The Neumann gap of a polyomino of 25 squares

· · · A · B · · ·
C D E F G H · · ·
· · I J K L M · ·
N O P Q · · R S T
U · · V W · X · ·
· · · Y · · · · ·

With ∂ψ/∂n = 0 on the boundary of these 25 unit squares, the continuum −∇² has λ₁ = 0. Bound λ₂. Refine the bounds with high-order elements.

Bounds are rounded outwards (lower ones down, upper ones up). Widths come from the printed bounds.

Let m be the mean of ψ on a square. Over adjacent pairs, Σ(m − m′)² ≤ ∫|∇ψ|², and the variance within the squares is at most ∫|∇ψ|²/π². Adding the variances between and within them gives 1/λ₂ ≤ 1/a + 1/π², where a is the gap of the squares' graph Laplacian.

Dropping EI, GK, HL and PQ leaves a tree. Join every pair of squares by its path. By Cauchy–Schwarz, 25/a is at most the largest total length of the paths through one link.

link | smaller side | sizes | each side's summed distances to it | total length
JK | KLMRSTX | 7, 18 | 19, 45 | 7×18 + 18×19 + 7×45 = 783
FJ | ABCDEFGH | 8, 17 | 13, 50 | 8×17 + 17×13 + 8×50 = 757
KL | LMRSTX | 6, 19 | 13, 63 | 6×19 + 19×13 + 6×63 = 739
LM | MRSTX | 5, 20 | 8, 82 | 5×20 + 20×8 + 5×82 = 670
IJ | INOPU | 5, 20 | 10, 56 | 5×20 + 20×10 + 5×56 = 580
MR | RSTX | 4, 21 | 4, 102 | 4×21 + 21×4 + 4×102 = 576
IP | NOPU | 4, 21 | 6, 76 | 4×21 + 21×6 + 4×76 = 514
JQ | QVWY | 4, 21 | 5, 62 | 4×21 + 21×5 + 4×62 = 437
OP | NOU | 3, 22 | 3, 97 | 3×22 + 22×3 + 3×97 = 423
QV | VWY | 3, 22 | 2, 83 | 3×22 + 22×2 + 3×83 = 359
EF | CDE | 3, 22 | 3, 74 | 3×22 + 22×3 + 3×74 = 354
FG | BGH | 3, 22 | 3, 74 | 3×22 + 22×3 + 3×74 = 354
RS | ST | 2, 23 | 1, 124 | 2×23 + 23×1 + 2×124 = 317
NO | NU | 2, 23 | 1, 119 | 2×23 + 23×1 + 2×119 = 307
DE | CD | 2, 23 | 1, 96 | 2×23 + 23×1 + 2×96 = 261
GH | BH | 2, 23 | 1, 96 | 2×23 + 23×1 + 2×96 = 261
ST | T | 1, 24 | 0, 147 | 24 + 147 = 171
NU | U | 1, 24 | 0, 142 | 24 + 142 = 166
RX | X | 1, 24 | 0, 126 | 24 + 126 = 150
BH | B | 1, 24 | 0, 119 | 24 + 119 = 143
CD | C | 1, 24 | 0, 119 | 24 + 119 = 143
VW | W | 1, 24 | 0, 106 | 24 + 106 = 130
VY | Y | 1, 24 | 0, 106 | 24 + 106 = 130
AF | A | 1, 24 | 0, 79 | 24 + 79 = 103

So a ≥ 25/783 and λ₂ ≥ 0.0318. The full Laplacian has the diagonal (1, 1, 1, 2, 3, 4, 3, 3, 3, 4, 3, 3, 2, 2, 2, 3, 3, 3, 2, 1, 1, 3, 1, 1, 1). With 0.071 taken off it, the pivots are 0.929, 0.929, 0.929, 0.853, 1.76, 2.28, 2.49, 1.45, 2.19, 2.61, 1.76, 1.18, 1.08, 1.93, 1.41, 1.37, 0.324, 0.597, 0.255, −2.99, 1.07, 3.37, 0.633, 0.119, 0.0026. Only T's is negative, so a > 0.071 and λ₂ ≥ 0.0704. From above, try a bilinear ψ with these corner values:

  ·   ·   ·  −2  −2   5   4   ·   ·   ·
 −6  −6  −5  −3  −1   4   5   ·   ·   ·
 −6  −6  −5  −4  −1   4   8  12   ·   ·
−12 −11  −8  −6  −3   4  12  15  19  20
−12 −11  −9  −7  −8  −9  17  17  19  20
−12 −12   ·  −9  −9  −9  18  18   ·   ·
  ·   ·   ·  −9  −9   ·   ·   ·   ·   ·

Summed from A to Y, ∫|∇ψ|² = (10 + 4 + 0 + 6 + 16 + 40 + 150 + 60 + 52 + 78 + 226 + 256 + 148 + 6 + 40 + 30 + 76 + 96 + 64 + 6 + 4 + 16 + 4 + 6 + 0)/6 = 697/3, ∫ψ² = (148 + 730 + 1296 + 1092 + 658 + 202 + 156 + 1020 + 1216 + 480 + 148 + 1888 + 5044 + 4764 + 3442 + 2040 + 1330 + 8418 + 11056 + 13692 + 4972 + 2458 + 2758 + 11028 + 2916)/36 = 20738/9 and ∫ψ = −1. Without its mean, ψ gives λ₂ ≤ 0.101. On triangles of diameter h, Crouzeix–Raviart elements with Liu's correction, and conforming linear ones, give these lower and upper bounds:

h | edges | lower | upper | width/upper | time
1 | 172 | 0.079 | 0.102 | 23% | 20 ms
1/2 | 644 | 0.0852 | 0.0941 | 9.5% | 30 ms
1/4 | 2488 | 0.0877 | 0.0913 | 3.9% | 60 ms
1/8 | 9776 | 0.0887 | 0.0902 | 1.7% | 0.4 s (also bounding λ₃ to λ₆)

The finest mesh also proves λ₃ ≥ ρ = 0.207. For a normalized trial state u of energy Λ < ρ and a field σ with div σ = −Λu and σ·n = 0 on the walls, let η² = ∫|σ − ∇u|². Lehmann–Goerisch gives 1/λ₂ ≤ 1/Λ + ρη²/(Λ²(ρ − Λ)).

degree | triangles | η² | lower | upper Λ | width/upper | time
2 | 100 | 0.0028 | 0.0866 | 0.0914 | 5.3% | 30 ms
3 | 436, graded | 3.54×10⁻⁵ | 0.089369 | 0.0894321 | 0.071% | 90 ms
4 | 772, graded | 9.7×10⁻⁷ | 0.0894054 | 0.0894072 | 0.0020% | 0.3 s